Bound states of a waveguide junction with three leads

· ↑ · · · ·
· A B · · ·
· · C · D ·
· E F G H I
J K L · M ·
↓ · N · O →

The lettered columns are 1, 2, 1, 1, 1 and 1 wide, and the rows, from the top, 1, 2, 2, 2 and 2 high. Each arrow continues its row or column to infinity. With hard walls, bound the eigenvalues λₙ of −∇² below the continuum.

Bounds are rounded outwards (lower ones down, upper ones up). Gaps and binding energies come from the printed numbers.

The leads are 1 and 2 wide, so the continuum's edge is π²/4 = 2.467401. Hersch's method gives each shared border its own number p, and adds p∫ψ² over that border to the energy on one side and −p∫ψ² on the other, which changes nothing in total. Each piece then separates into intervals with these Robin coefficients at their ends (∞ at walls), and λ₁ is at least the lowest piece's level. The table gives each interval's two coefficients and its ground state, with rounded constants and coordinates measured within the piece, and adds up the exact levels, each rounded down.

piece | x ends: ground state | y ends: ground state | level ≥
A | (∞, −1.71): sinh(1.71x) | (∞, 1.08): sin(2.05y) | −2.912 + 4.221 = 1.309
B | (1.71, ∞): sin(2.23(1−x)) | (−1.99, ∞): sinh(1.90(1−y)) | 4.954 − 3.624 = 1.330
C | (∞, ∞): sin(πx) | (−2.92, 1.99): cosh(2.92(2−y) + 0.83) | 9.869 − 8.527 = 1.342
D | (∞, ∞): sin(πx) | (−2.92, ∞): sinh(2.92(2−y)) | 9.869 − 8.527 = 1.342
E | (∞, 0.19): sin(0.891x) | (−0.1, ∞): sin(0.716(2−y)) | 0.792 + 0.512 = 1.304
F | (−0.19, 1.01): cos(0.700x + 0.27) | (0.53, 2.92): sin(0.901(2−y) + 0.30) | 0.489 + 0.812 = 1.301
G | (−1.01, 0.63): cosh(1.07(1−x) + 0.67) | (∞, ∞): sin(πy/2) | −1.153 + 2.467 = 1.314
H | (−0.63, 1.36): sinh(0.320(1−x) + 0.24) | (2.92, 2.92): sin(1.19y + 0.39) | −0.103 + 1.404 = 1.301
I | (−1.36, ∞): sinh(1.08(1−x)) | (∞, ∞): sin(πy/2) | −1.161 + 2.467 = 1.306
J | (∞, −1.17): sinh(0.726x) | (2.93, ∞): sin(1.35(2−y)) | −0.528 + 1.834 = 1.306
K | (1.17, 0.46): sin(0.766x + 0.58) | (∞, 0.1): sin(0.844y) | 0.586 + 0.712 = 1.298
L | (−0.46, ∞): sin(1.21(1−x)) | (2.92, −0.53): sinh(0.373y + 0.13) | 1.455 − 0.139 = 1.316
M | (∞, ∞): sin(πx) | (1.71, −2.92): cosh(2.92y + 0.67) | 9.869 − 8.527 = 1.342
N | (∞, ∞): sin(πx) | (∞, −2.92): sinh(2.92y) | 9.869 − 8.527 = 1.342
O | (∞, 1.08): sin(2.05x) | (∞, −1.71): sinh(1.71y) | 4.221 − 2.912 = 1.309

The lead at J, with p = −2.93, has π² − 2.93² ≥ 1.284 and the leads at A and O, with p = −1.08, have π²/4 − 1.08² ≥ 1.301. So λ₁ ≥ 1.284.

Cutting off a lead 1.5 widths down with a Robin wall of coefficient κ leaves a tail that costs at least its threshold minus κ². So λₙ is at least the smaller of that and the cut region's n-th level, which finite elements bound by Lehmann–Goerisch. The same functions, with tails that decay at the rate κ, give upper bounds. Binding is the edge minus the upper bound.

n | widest lead's κ | lower | upper | binding/edge | gap/binding
1 | 1.018 | 1.42890 | 1.42893 | 42.1% | 0.0029%

Neumann cuts at the arrows' tails (Robin ones in narrower leads) leave level 2 at or above 2.489, so exactly one level lies below the edge. The maps give the trial probabilities in percent (uncertified).

n = 1, with under 1% in the leads:
 · <1 <1  ·  ·  ·
 ·  · <1  · <1  ·
 · 34 16  3  1 <1
 1 37  8  · <1  ·
 ·  · <1  · <1  ·